Extended Bose–Hubbard model on the honeycomb lattice with second neighbours at fixed chemical potential: moment bootstrap

Each site of the infinite honeycomb lattice with second neighbours (short bonds to first and long bonds to second neighbours) holds any number of bosons, n = b†b. A site has 3 short bonds and 6 long bonds.
H = −Σ_short (b_i†b_j + h.c.) − 0.1 Σ_long (b_i†b_j + h.c.) + (2/3) Σ_short n_i n_j + (1/15) Σ_long n_i n_j + (3/2) Σ n_i(n_i − 1) − 3 Σ n_i.
Bound e, the lowest energy per site over all particle numbers.

Bounds and proved ranges are rounded outwards (lower ends down, upper ends up). Gaps come from the rounded bounds.

For a first lower bound, dropping (b_i − b_j)†(b_i − b_j) ≥ 0 and n_i n_j ≥ 0 from every bond leaves (3/2)n(n − 1) − 6.6n on each site. For n = 0, 1, 2, … this convex function starts 0, −6.6, −10.2, −10.8, −8.4, −3, so e ≥ −10.8.

Trial states give the upper bounds −4.550 from a mean-field product with ⟨n⟩ = 1.35 and |⟨b⟩| = 1.12; −4.635 from a product of clusters of 4 sites.

The bootstrap works with the moments of a large periodic lattice's ground state, which stays a ground state when averaged over the space group, complex conjugation and the global phase. Let 1 be a neighbour of site 0 across a short bond and 2 be a neighbour across a long bond, and average over the choices. Then
e = −3⟨n⟩ + (3/2)⟨b†²b²⟩ − 3⟨b₀†b₁⟩ − 0.6⟨b₀†b₂⟩ + ⟨n₀n₁⟩ + 0.2⟨n₀n₂⟩.
Minimizing this under constraints that the ground state obeys gives a lower bound. For any operators O, the matrix ⟨O†O′⟩ is positive (positivity), and ⟨[H, O]⟩ = 0 (stationarity). As no O can lower the energy, the matrix G(O, O′) = ½⟨O†[H, O′] + O′†[H, O]⟩ is positive too (stability). For example,
G(b, b) = 3⟨n⟩ − 3⟨b†²b²⟩ + 3⟨b₀†b₁⟩ + 0.6⟨b₀†b₂⟩ − 2⟨n₀n₁⟩ − 0.4⟨n₀n₂⟩
G(b†, b†) = −3 + 5.4⟨n⟩ + 3⟨b†²b²⟩ − 3⟨b₀†b₁⟩ − 0.6⟨b₀†b₂⟩ + 2⟨n₀n₁⟩ + 0.4⟨n₀n₂⟩
G(n, n) = 3⟨b₀†b₁⟩ + 0.6⟨b₀†b₂⟩
G(b², b²) = 3⟨b†²b²⟩ − 6⟨b†³b³⟩ + 6⟨b₀†²b₀b₁⟩ + 1.2⟨b₀†²b₀b₂⟩ − 4⟨b₀†²b₁†b₀²b₁⟩ − 0.8⟨b₀†²b₂†b₀²b₂⟩
G(b†b², b†b²) = −6⟨b†³b³⟩ − 3⟨b†⁴b⁴⟩ + 6⟨b₀†²b₀b₁⟩ + 1.2⟨b₀†²b₀b₂⟩ − 2⟨b₀†²b₁†b₀²b₁⟩ − 0.4⟨b₀†²b₂†b₀²b₂⟩ + 3⟨b₀†³b₀²b₁⟩ + 0.6⟨b₀†³b₀²b₂⟩ − 2⟨b₀†³b₁†b₀³b₁⟩ − 0.4⟨b₀†³b₂†b₀³b₂⟩
G(b†², b†²) = −6 + 33.6⟨n⟩ + 33⟨b†²b²⟩ + 6⟨b†³b³⟩ − 12⟨b₀†b₁⟩ − 2.4⟨b₀†b₂⟩ + 16⟨n₀n₁⟩ + 3.2⟨n₀n₂⟩ − 6⟨b₀†²b₀b₁⟩ − 1.2⟨b₀†²b₀b₂⟩ + 4⟨b₀†²b₁†b₀²b₁⟩ + 0.8⟨b₀†²b₂†b₀²b₂⟩
G(b, b†b²) = −3⟨b†³b³⟩ + 3⟨b₀†²b₀b₁⟩ + 0.6⟨b₀†²b₀b₂⟩ − 2⟨b₀†²b₁†b₀²b₁⟩ − 0.4⟨b₀†²b₂†b₀²b₂⟩

The first rung is positivity for the operators 1, b₀², b₀³, and b, b† and n on site 0 and its 9 neighbours. Later rungs add stationarity and stability, which grow with the moments in use, and these groups of operators with their adjoints (not counting any that the first rung has):
hops (18 operators): b_i†b_j, n_j on bonds at site 0
cubics (92 operators): b_i, n_i b_i, n_i b_j, b_i†b_j² on the hops' bonds
pairs (37 operators): b_i², b_i b_j there
quartics (55 operators): b_i†²b_i², b_i†²b_i b_j, n_i n_j there
integers: ⟨O†(n₀ − m)(n₀ − m − 1)O′⟩ is positive, for m = 0…3 and O of degree 2 or less
Each dual certificate is checked in interval arithmetic. Its residual is controlled by a priori bounds ⟨b†ᵏbᵏ⟩ ≤ 3.2, 7.1, 14, 24, … for k = 1, 2, …, which follow from G(bᵏ, bᵏ) ≥ 0.

Each row keeps the earlier constraints. Where there was a choice, the first column shows the gap that each candidate would leave, and the best was taken. Gaps to −4.635 are relative to the size of the best trial state's hopping energy, which is 4.56.
gap if added | added | moments | largest matrix | e ≥ | gap | seconds (other candidates excluded)
– | first rung | 15 | 11 | −6.076 | 32% | 0.03
– | stationarity and stability | 68 | 11 | −6.076 | 32% | 0.05
hops 7.0%, cubics 11%, pairs 32%, quartics 28%, integers 28% | hops | 452 | 29 | −4.956 | 7.0% | 0.6
cubics 5.1%, pairs 5.4%, quartics 4.8%, integers 7.0% | quartics | 1034 | 84 | −4.854 | 4.8% | 3
cubics 4.5%, pairs 4.8%, integers 4.8% | cubics | 3357 | 84 | −4.841 | 4.5% | 36
pairs 4.5%, integers 4.5% | pairs | 3361 | 84 | −4.841 | 4.5% | 41
– | integers | 3361 | 84 | −4.841 | 4.5% | 59
The last rung has 97 stationarity equations. Its gap is 5.5% without hops, 5.4% without stability, 4.7% without cubics, 4.7% without quartics and still 4.5% without any one of pairs, integers or stationarity.

Some optimal moments of the first and last rungs follow. They are uncertified, and quantities at an optimum use their unrounded values. Extremizing a moment on the last rung, with the energy held below the best trial state's, proves a range for it. A dash marks a first-rung moment that isn't in e, or a range that wasn't calculated.
moment | first rung | last rung | proved range
⟨n⟩ | 1.50 | 1.38 | 1.26 to 1.45
⟨b†²b²⟩ | 0.75 | 1.25 | 0.99 to 1.42
⟨b₀†b₁⟩ | 1.50 | 1.31 | 1.15 to 1.37
⟨b₀†b₂⟩ | 1.500 | 1.267 | –
⟨n₀n₁⟩ | 2.250 | 1.727 | –
⟨b†³b³⟩ | – | 0.730 | –
At the last optimum, G(b, b†b²)² ≤ G(b, b) G(b†b², b†b²) reads 0.528² ≤ 0.862 × 3.20. The density is strictly between 1 and 2, which excludes a Mott insulator of integer filling. In all, −4.841 ≤ e ≤ −4.635. Fitted to the last rung's moments, the operator A ≈ b₀ + 0.25n₀b₀ − 0.68 Σ_short b_j + 0.23 Σ_long b_j − 0.019n₀ Σ_short b_j − 0.0084n₀ Σ_long b_j − 0.16 Σ_short n_j b_j + 0.0014 Σ_long n_j b_j has ⟨A†A⟩ = 0.00073 before rounding, against 1.4 for its first term alone, so its square is a nearly tight constraint.

With stationarity, stability, hops, quartics and cubics added, at other chemical potentials:
coefficient of Σ n | e ≥ | trial state's e | ⟨n⟩
−3/2 | −2.99 | −2.81 | 0.96 to 1.16
−9/4 | −3.87 | −3.67 | 1.11 to 1.30
−15/4 | −5.93 | −5.70 | 1.40 to 1.59
−9/2 | −7.13 | −6.88 | 1.54 to 1.73